Anisotropic three-photon Rabi model with a Kerr term: second level of a sector

A doublet (σz = ±1, σ₊ = σ₋† = |↑⟩⟨↓|) couples to an untruncated oscillator a. In units of a's quantum,
H = a†a + 0.25σz + 0.05a†²a² + 0.2(a³σ₊ + a†³σ₋) + 0.1(a†³σ₊ + a³σ₋).
Enclose the second-lowest eigenvalue E among the states that H connects to |0,↓⟩ (no quanta).

Bounds are rounded outwards (lower ones down, upper ones up). Gaps and percentage errors come from the printed numbers.

a³σ₊ annihilates |0,↓⟩, and a†³σ₊ and a†³σ₋ alternately generate |0,↓⟩, |3,↑⟩, |6,↓⟩, |9,↑⟩, |12,↓⟩, …. In this chain d(n) = ⟨n|H|n⟩ and β(n) = ⟨n−1|H|n⟩², counting sites from 0.
|6j,↓⟩: d(2j) = 6j − 0.25 + 0.05(6j)(6j−1) = 1.8j² + 5.7j − 0.25, β(2j) = 0.04(6j)(6j−1)(6j−2).
|6j+3,↑⟩: d(2j+1) = (6j+3) + 0.25 + 0.05(6j+3)(6j+2) = 1.8j² + 7.5j + 3.55, β(2j+1) = 0.01(6j+3)(6j+2)(6j+1).
Thus d = −0.25, 3.55, 7.25, 12.85, 18.35, 25.75, 33.05, 42.25, … and β = 0, 0.06, 4.8, 5.04, 52.8, 27.3, 195.84, 79.8, ….

For any weight q > 0, a link can lower the energy by at most qψ(n)² + (β/q)ψ(n−1)², by a completed square. So H ≥ diag R, with R(n) = d(n) − q(n) − β(n+1)/q(n+1) and q(0) = 0. For the tail, q(2j) = 0.05(6j)(6j−1) and q(2j+1) = 0.05(6j+3)(6j+2) give
R(2j) = 1.8j² + 5.7j − 0.25 − 0.05(6j)(6j−1) − 0.2(6j+1) = 4.8j − 0.45,
R(2j+1) = 1.8j² + 7.5j + 3.55 − 0.05(6j+3)(6j+2) − 0.8(6j+4) = 1.2j + 0.05.
Beyond site 7, R(n) ≥ R(9) = 4.85 ≥ x = 2.401, so there the pivots of H − x, eliminated inwards by p(n) = d(n) − x − β(n+1)/p(n+1), are at least q(n). From q(8) = 27.6, rounding down:
p(7): 39.849 − 485.76/27.6 → 22.249
p(6): 30.649 − 79.8/22.249 → 27.062
p(5): 23.349 − 195.84/27.062 → 16.112
p(4): 15.949 − 27.3/16.112 → 14.254
p(3): 10.449 − 52.8/14.254 → 6.744
p(2): 4.849 − 5.04/6.744 → 4.101
p(1): 1.149 − 4.8/4.101 → −0.022
p(0): −2.651 + 0.06/0.022 → 0.076
With one negative pivot, Sylvester's law of inertia allows at most one level below x, so E ≥ 2.401.

Cutting the chain after site 7 can only raise each level (Ritz). At x = 2.403, rounding up:
p(7): 39.847 → 39.847
p(6): 30.647 − 79.8/39.847 → 28.645
p(5): 23.347 − 195.84/28.645 → 16.511
p(4): 15.947 − 27.3/16.511 → 14.294
p(3): 10.447 − 52.8/14.294 → 6.754
p(2): 4.847 − 5.04/6.754 → 4.101
p(1): 1.147 − 4.8/4.101 → −0.023
p(0): −2.653 + 0.06/0.023 → −0.044
Two are negative, so E < 2.403.

Likewise, with more digits and enough sites to converge, for levels 1 to 3:
level | uncoupled | lower | upper
1 | −0.25 | −0.2692 | −0.2691
2 | 3.55 | 2.4021 | 2.4022
3 | 7.25 | 5.9969 | 5.9970
Levels 1 and 2 stay at least 2.67 apart.

Levels 1 to 3 have the mean spacing D ≈ 3.13. Each row is a separate certificate, whose pivots keep more digits than the worked ones.
last site kept | lower (pivots) | upper (chain cut there) | gap/D | time
1 | 0.43 | 3.57 | 1.0 | 5 ms
2 | 1.25 (tail) | 2.56 | 0.42 | 4 ms
4 | 2.395 | 2.411 | 0.0051 | 6 ms
7 | 2.40205 | 2.40231 | 8.3e-5 | 4 ms
9 | 2.4021907 | 2.4021970 | 2.0e-6 | 6 ms
12 | 2.4021935831 | 2.4021935911 | 2.6e-9 | 6 ms
(tail): set by the least R further out.

The uncertified eigenvector's largest weights are 74.9% on |3,↑⟩, 21.4% on |6,↓⟩ and 2.4% on |9,↑⟩, with ⟨a†a⟩ ≈ 3.83 and ⟨σz⟩ ≈ 0.547. Second-order perturbation theory about site 1 gives 3.55 + 0.06/3.8 − 4.8/3.7 ≈ 2.268, which is too low by 4.3% of D.